The lowest band of a two-dimensional electron in a reversing magnetic field

H = −∂²/∂x² + (−i∂/∂y − A(x))² + V(x) acts in the continuum plane. The field B = A′ is −1 for x < 0, 2 for 0 < x < 2 and 1 for x > 2, and A(0) = 0. V is 0.5 for 0 < x < 2, and otherwise 0. Enclose E, the bottom of the spectrum.

Bounds are rounded outwards (lower ones down, upper ones up), and the least values of G and the parabolas' minima are rounded down. Gaps come from the printed numbers.

Here A = −x, 2x and x + 2 in turn. For ψ = e^(iky)f(x), the potential for f is (A − k)² + V, with lowest level E(k). The commutator of the two velocities gives H ≥ B + V ≥ −1. Dropping the field altogether gives 0.

From above, take f = 21 − 8x − 4x² on −3.5 < x < 1.5, and 0 elsewhere.
x | ∫f² | ∫f′² | ∫Af² | ∫A²f²
−3.5 to 0 | 20923/15 | 1064/3 | 213689/120 | 184877/60
0 to 1.5 | 1359/5 | 312 | 4563/20 | 10287/35
The best k is ⟨A⟩ ≈ 1.20534, with energy 0.4000 + 2.0251 − 1.4528 + 0.0815 (the last from V), so E ≤ 1.054.

At k = 1, for any continuous F, expanding ∫(f′ + Ff)² ≥ 0 bounds E(k) by the least of G = F′ − F² + (A − 1)² + V.
x | F | G | least
below −2.5 | 0.67 + 0.9x | 1.4511 + 0.794x + 0.19x² | 0.653
−2.5 to −2 | 0.72 + 0.92x | 1.4016 + 0.6752x + 0.1536x² | 0.659
−2 to −1.5 | 0.72 + 0.92x | 1.4016 + 0.6752x + 0.1536x² | 0.665
−1.5 to −1 | 0.6 + 0.84x | 1.48 + 0.992x + 0.2944x² | 0.654
−1 to −0.5 | 0.48 + 0.72x | 1.4896 + 1.3088x + 0.4816x² | 0.662
−0.5 to 0 | 0.32 + 0.4x | 1.2976 + 1.744x + 0.84x² | 0.635
0 to 0.5 | 0.32 + 0.44x | 1.8376 − 4.2816x + 3.8064x² | 0.648
0.5 to 1 | 0.32 + 0.44x | 1.8376 − 4.2816x + 3.8064x² | 0.633
1 to 1.5 | 1.04 − 0.28x | 0.1384 − 3.4176x + 3.9216x² | 0.642
1.5 to 2 | 5.84 − 3.48x | −36.0856 + 36.6464x − 8.1104x² | 0.635
above 2 | −3.12 + x | −7.7344 + 8.24x | 8.745
So E(1) ≥ 0.633, against an uncertified estimate of 0.883.

Outside −2.5 ≤ k ≤ 6.5, |A − k| ≥ 2.5 for 0 ≤ x ≤ 2. Any zero of A − k then has 2.5 magnetic lengths of uniform field on each side. Cut out with Neumann ends, that oscillator starts above 0.98|B|, and the potential is higher everywhere else, so E(k) ≥ 0.98. In between, E(k) − k² is a minimum of functions linear in k, so it's concave and lies above its chords. Fine step potentials bound E(k) at each node:
k | E(k) ≥ | parabola below E back to the last node (rounded) | its minimum
−2.5 | 10.415 | – | –
0.3 | 1.166 | k² − 1.1032k + 1.4070 | 1.166 at 0.3
1 | 0.883 | k² − 1.7043k + 1.5873 | 0.861 at 0.85
1.4 | 0.919 | k² − 2.3100k + 2.1930 | 0.858 at 1.16
2 | 0.988 | k² − 3.2850k + 3.5580 | 0.860 at 1.64
2.5 | 0.998 | k² − 4.4800k + 5.9480 | 0.930 at 2.24
3 | 0.999 | k² − 5.4980k + 8.4930 | 0.935 at 2.75
3.4 | 0.999 | k² − 6.4000k + 11.1990 | 0.959 at 3.20
3.8 | 0.999 | k² − 7.2000k + 13.9190 | 0.959 at 3.60
4.2 | 0.999 | k² − 8.0000k + 16.9590 | 0.959 at 4.00
4.7 | 0.999 | k² − 8.9000k + 20.7390 | 0.936 at 4.45
5.2 | 0.999 | k² − 9.9000k + 25.4390 | 0.936 at 4.95
5.6 | 0.999 | k² − 10.8000k + 30.1190 | 0.959 at 5.40
6 | 0.999 | k² − 11.6000k + 34.5990 | 0.959 at 5.80
6.5 | 0.999 | k² − 12.5000k + 39.9990 | 0.936 at 6.25
The weakest stretch, 1 to 1.4, gives E ≥ 0.858.

Finite elements at k = 1.026 give E ≤ 0.88309. Adding nodes where the bound is weakest, with each E(k) bounded to five places:
nodes | weakest k | lower | gap/max abs(B) | seconds
2 | 2.52 | −15 | 7.9 | 0.8
4 | 4.75 | −2.1 | 1.5 | 1
7 | 3.85 | 0.27 | 0.31 | 2
11 | 4.25 | 0.797 | 0.043 | 4
16 | 1.64 | 0.860 | 0.012 | 5
22 | 1.03 | 0.88293 | 8.0e-5 | 7
With 22 nodes, the parabolas stay above the unrounded upper bound outside [1, 1.08], so any minimizing k lies there.

At k = 1.026, ⟨x⟩ ≈ −0.81, ⟨(A − k)²⟩ ≈ 0.401 and E″ ≈ 0.75, and the regions hold 0.8390, 0.1609 and 8.1e-5 of the state (uncertified). The band dips at least 0.116 below the bulk Landau level 1.